Certified bond orders and spin correlations of a cube in the Hubbard model

The eight sites have one orbital each, and the 12 bonds are 1–2–3–4, 5–6–7–8, 1–4, 1–5, 2–6, 3–7, 4–8 and 5–8. The Hamiltonian is H = −t Σ hᵢⱼ + U Σ nᵢ↑nᵢ↓, where hᵢⱼ = Σσ (c†ᵢσ cⱼσ + h.c.) hops along a bond. Here t = 1 and U = 2, so energies are in units of t.

Consider the lowest state of this finite lattice model with eight electrons and total spin S = Sᶻ = 0, or the equal mixture if there are several. We bound its expectation values of four local operators X, such as h₁₂, n₁↑n₁↓ and S₁·S₂. A bond's order is ⟨hᵢⱼ⟩/2.

Bounds are rounded outwards (lower ones down, upper ones up, after a tiny safety margin that can shift even round values). Ratios and percentages come from the printed numbers.

The one-electron levels are ±3 and ±1 (three times), so eight free electrons close a shell below a gap of 2.000. A Lanczos vector of spin 0 over 4900 determinants shows that the lowest singlet has ⟨H⟩ ≤ −8.4782, against −7.9999 for the best determinant found, a correlation energy of 0.4783. So that singlet's ⟨X⟩ lies between the least and greatest values over all moments that obey its ceiling on ⟨H⟩, make ⟨A†B⟩ a positive semidefinite matrix, and have ⟨A†Z⟩ = 0 for Z = Σnᵢ − 8 and the total Sᶻ and S⁺. They are also invariant under spin rotations, particle–hole conjugation and the 48 permutations of the sites that preserve H. A and B run over 1, cᵢσ, nᵢ, nᵢ↑nᵢ↓, cᵢ↑cᵢ↓ and the spins Sᵢ and the families below, together with adjoints, spin-rotated images and i ↔ j.

level | added | moments | ⟨H⟩ ≥ | room under the ceiling | room/correlation energy | seconds for all X
1 | nᵢ↓cᵢ↑ on the 8 sites | 18 | −8.7910 | 0.3128 | 65% | 0.4
2 | Sᶻᵢcⱼ↑ + S⁻ᵢcⱼ↓ on the 12 bonds; Sᶻᵢcₖ↑ + S⁻ᵢcₖ↓ on the 12 pairs i, k two bonds apart | 42 | −8.5713 | 0.0931 | 19% | 0.6
3 | c†ⱼ↓cᵢ↑cᵢ↓ on the 12 bonds; c†c and cc on all 28 pairs (the D, Q and G conditions); nᵢcⱼ↑ on the 12 bonds | 97 | −8.4988 | 0.0206 | 4.3% | 1.7
4 | stationarity conditions, ⟨[H, A†B]⟩ = 0, true of any eigenstate, for A and B of the form cᵢ↑ or nᵢ↓cᵢ↑ | 97 | −8.4988 | 0.0206 | 4.3% | 1.7

Each end of each interval on ⟨X⟩ has its own verified certificate.

X | free electrons | level 1 | level 2 | level 3 | level 4 | symmetry-averaged trial state
h₁₂ | 1.000 | [0.846, 0.992] | [0.910, 0.984] | [0.9368, 0.9722] | [0.9432, 0.9643] | 0.9594
n₁↑n₁↓ | 0.250 | [0.104, 0.214] | [0.152, 0.209] | [0.1727, 0.1993] | [0.1775, 0.1934] | 0.1897
S₁·S₂ | −0.094 | [−0.60, 0.20] | [−0.183, −0.102] | [−0.156, −0.119] | [−0.155, −0.121] | −0.135
S₁·S₃ | 0.000 | [−0.20, 0.60] | [−0.017, 0.064] | [0.014, 0.048] | [0.014, 0.048] | 0.032

Level 1 proves that the interaction lowers ⟨n₁↑n₁↓⟩. Level 2 proves that the interaction lowers ⟨S₁·S₂⟩. Level 3 proves that the spins on sites 1 and 3 are ferromagnetically correlated. Stationarity narrows the intervals by 0% for S₁·S₃ up to 40% for h₁₂.

A worse trial state raises the ceiling. At level 3 the interval for h₁₂ then grows like this:

ceiling raised by | room | interval | width/√room
0 | 0.0206 | [0.9368, 0.9722] | 0.25
0.02 | 0.0406 | [0.9280, 0.9776] | 0.25
0.06 | 0.0806 | [0.9144, 0.9843] | 0.25
0.3 | 0.3206 | [0.8597, 0.9983] | 0.24

From the first row to the third, the width goes as the room to the power 0.50, near the ½ expected if the least energy at fixed ⟨X⟩ is quadratic in ⟨X⟩.